Valence bonds for a Heisenberg magnet on the complete bipartite graph of 2 + 4 sites

Site i has spin sᵢ and spin vector Sᵢ (ħ = 1). Enclose the lowest level E₀ of total spin 0, for
  (a) H = 2S₁·S₃ + 2S₁·S₄ + S₁·S₅ + S₁·S₆ + S₂·S₃ + S₂·S₄ + 2S₂·S₅ + 2S₂·S₆, with all spins 1/2
  (b) H = S₁·S₃ + S₁·S₄ + 2S₁·S₅ + S₁·S₆ + 2S₂·S₃ + S₂·S₄ + S₂·S₅ + S₂·S₆, with all spins 1/2
  (c) H = S₁·S₃ − S₁·S₄ + S₁·S₅ + S₁·S₆ + S₂·S₃ − S₂·S₄ + S₂·S₅ + S₂·S₆, with all spins 1/2

(a) Let (i j) be the singlet ↑ᵢ↓ⱼ − ↓ᵢ↑ⱼ. A basis is a = (1 2)(3 4)(5 6), b = (1 6)(2 3)(4 5), c = (1 2)(3 6)(4 5), d = (1 4)(2 3)(5 6), e = (1 6)(2 5)(3 4). The operator Tᵢⱼ = ½ − 2Sᵢ·Sⱼ is 1 minus the swap, and crossed bonds reduce by (1 3)(2 4) = (1 2)(3 4) + (1 4)(2 3). It turns a, b, c, d, e into
  T₁₃: a + d, b + c, b + c, a + d, −a − b − c − d
  T₁₄: −d, −d, a + b + c + d + e, 2d, a + b + c + d + e
  T₁₅: a + e, b + d, −a − b − d − e, b + d, a + e
  T₁₆: −e, 2b, −b, −b, 2e
  T₂₃: −d, 2b, −b, 2d, −b
  T₂₄: a + d, b + e, −a − b − d − e, a + d, b + e
  T₂₅: −e, −e, a + b + c + d + e, a + b + c + d + e, 2e
  T₂₆: a + e, b + c, b + c, −a − b − c − e, a + e
Here H = 3 + K/2 with K = −2T₁₃ − 2T₁₄ − T₁₅ − T₁₆ − T₂₃ − T₂₄ − 2T₂₅ − 2T₂₆, and
  Ka = −6a
  Kb = −10b − 4c + d + e
  Kc = −2a − 4b − 8c − 2d − 2e
  Kd = −3a − 12d
  Ke = −3a − 12e

The characteristic polynomial is x⁵ + 48x⁴ + 892x³ + 7968x² + 33984x + 55296 = (x + 6)(x + 12)²(x² + 18x + 64). The lowest root is −9 − √17 ≈ −13.1231. Hence E₀ = −3/2 − √17/2 ≈ −3.5616. The best single pairing, (1 4)(2 6)(3 5), has −3, so resonance supplies about 16% of E₀.

(b) Here H = 5/2 + K/2 with K = −T₁₃ − T₁₄ − 2T₁₅ − T₁₆ − 2T₂₃ − T₂₄ − T₂₅ − T₂₆, and
  Ka = −5a + d − e
  Kb = −11b − 2c − d
  Kc = a + 2b − 4c + d + e
  Kd = −2a − b − 11d
  Ke = −3a + b − 9e

The characteristic polynomial is x⁵ + 40x⁴ + 620x³ + 4632x² + 16608x + 22880 = (x + 10)(x² + 14x + 44)(x² + 16x + 52). The factor x² + 16x + 52 first vanishes at −8 − 2√3 ≈ −11.46 and x² + 14x + 44 first vanishes at −7 − √5 ≈ −9.24. The lowest root is −8 − 2√3 ≈ −11.4641. Hence E₀ = −3/2 − √3 ≈ −3.2321. The best single pairing, (1 5)(2 3)(4 6), has −3, so resonance supplies about 7.2% of E₀.

(c) Here H = 1 + K/2 with K = −T₁₃ + T₁₄ − T₁₅ − T₁₆ − T₂₃ + T₂₄ − T₂₅ − T₂₆, and
  Ka = −2a
  Kb = −6b − 2c − 2d + 2e
  Kc = −2c
  Kd = −2d
  Ke = 4b + 2c + 2d − 4e

The characteristic polynomial is x⁵ + 16x⁴ + 88x³ + 224x² + 272x + 128 = (x + 2)⁴(x + 8). The lowest root is −8. Hence E₀ = −3. The best single pairing, (1 6)(2 5)(3 4), has −3/2, so resonance supplies about 50% of E₀. An eigenvector is −2b − c − d + e.